Closed-form bounds for a 15-site piece of the square lattice in the Hubbard model

The sites, with one orbital each, lie on a square grid:

         1   2   3   4   5
 6   7   8       9  10  11
    12  13      14  15

The 18 nearest-neighbour bonds are 1–2–3–4–5, 6–7–8, 9–10–11, 12–13, 14–15, 1–8, 3–9, 4–10, 5–11, 7–12, 8–13, 9–14 and 10–15. The Hamiltonian is H = −t Σ hᵢⱼ + U Σ nᵢ↑nᵢ↓, where hᵢⱼ = Σσ (c†ᵢσ cⱼσ + h.c.) hops along a bond. Here t = 1 and U = 1, so energies are in units of t.

We bracket E₀, the lowest energy of this finite lattice model with 15 electrons, from the bond graph and its spectrum. Working figures are rounded, while bounds come from interval arithmetic.

Bounds are rounded outwards (lower ones down, upper ones up), and working figures to the nearest. Gaps and percentages come from the printed bounds, and a percentage after “at least” is rounded down.

The graph is bipartite, with the eight sites 2, 4, 6, 8, 9, 11, 12 and 15 on one sublattice and seven on the other, so by Lieb's theorem the ground state has spin 1/2. Its adjacency matrix A has three zero eigenvalues, and the others are ±x, where y = x² solves y⁶ − 18y⁵ + 116y⁴ − 334y³ + 447y² − 254y + 48 = 0. So x = 2.7247, 2.2802, 1.5092, 1.4142, 0.8482 and 0.6160. Dropping the repulsion gives E₀ ≥ −2Σx ≥ −18.786.

Langer and Mattis's bound splits H − 3.75 by spin, into two copies of Tσ + 0.25Σsᵢ(nᵢσ − ½), where Tσ is one spin's hopping and sᵢ = 2nᵢ,−σ − 1 = ±1 is conserved. With s the diagonal matrix of those signs, each is at least −½tr√(A² + 0.0625 − 0.25(As + sA)). Changing sign on one sublattice reverses only the last term, so by concavity it can be dropped:
E₀ ≥ 3.75 − tr√(A² + 0.0625) ≈ 3.75 − 2(2.7361 + 2.2939 + 1.5298 + 1.4361 + 0.8843 + 0.6648) − 3×0.25 = −16.0900, and the certified bound is E₀ ≥ −16.090.

Counting closed walks avoids the eigenvalues. From tr A² = 36, Jensen's inequality gives E₀ ≥ 3.75 − 15√(12/5 + 0.0625) ≥ −19.789. The graph has 18 bonds, 29 two-bond paths, 46 three-bond paths, nine three-armed stars, four 4-cycles, 13 tailed 4-cycles and two 6-cycles, so tr A⁴ = 2×18 + 4×29 + 8×4 = 184 and tr A⁶ = 2×18 + 12×29 + 6×46 + 12×9 + 48×4 + 12×13 + 12×2 = 1140. The Gauss rule with these moments of y = x² has nodes at the roots of 366y² − 2619y + 1796, 0.76824 and 6.38750, with weights 10.64419 and 4.35581. It can only overestimate √(y + 0.0625), whose fourth derivative is negative, so E₀ ≥ −17.015, which recovers 75% of the 3.699 that Jensen lost.

For upper bounds, let the two spins fill the negative levels of −A with opposite staggered potentials ±Δ. At Δ = 0.1, with ω = √(x² + Δ²), each eigenvalue ±x contributes −x²/ω to the hopping energy and Δ/ω to the total staggered moment.

x | eigenvalues | ω | x²/ω | Δ/ω
2.7247 | 2 | 2.7265 | 2.7229 | 0.0367
2.2802 | 2 | 2.2824 | 2.2780 | 0.0438
1.5092 | 2 | 1.5125 | 1.5059 | 0.0661
1.4142 | 2 | 1.4177 | 1.4107 | 0.0705
0.8482 | 2 | 0.8541 | 0.8423 | 0.1171
0.6160 | 2 | 0.6241 | 0.6080 | 0.1602
0.0000 | 3 | 0.1000 | 0.0000 | 1.0000

The hopping energy is −18.7356, and the moment per site is m = 0.26592. Each site's double occupancy is (1 − mᵢ²)/4, and uneven moments only lower the total, so this spin-density wave's repulsion is at most 3.75(1 − m²) ≈ 3.4848, and E₀ ≤ −15.250. A self-consistent unrestricted determinant reaches −15.318, with |n↑ − n↓| = 0.42 (5, 14), 0.41 (11, 15), 0.39 (10), 0.38 (4, 9), 0.31 (12), 0.30 (2), 0.29 (8), 0.09 (1, 3), 0.07 (13), 0.03 (6) and 0.02 (7) on the sites in brackets.

A product of singlets puts the two-electron ground state on 1–8, 3–4, 5–11, 6–7, 9–14, 10–15 and 12–13 (0.5 − √4.25 = −1.56155 each), and leaves one electron on site 2. The other 11 bonds average to zero, so E₀ ≤ −10.930.

With the unrestricted determinant, −16.090 ≤ E₀ ≤ −15.318, a gap of 5.0% of that state's binding energy from separate sites. A matrix-product state of bond dimension 200 reaches −15.553, so at least 30% of that gap is on the upper side. Redoing the closed-form constructions at other U gives:

U | E₀ ≥ | ≤ spin-density wave | ≤ product of singlets | gap to the best of these
0.5 | −17.363 | −16.999 | −12.358 | 2.1%
2 | −13.945 | −12.070 | −8.652 | 16%
4 | −10.842 | −7.815 | −5.798 | 39%
8 | −7.267 | −4.322 | −3.304 | 68%
16 | −4.197 | −2.226 | −1.723 | 89%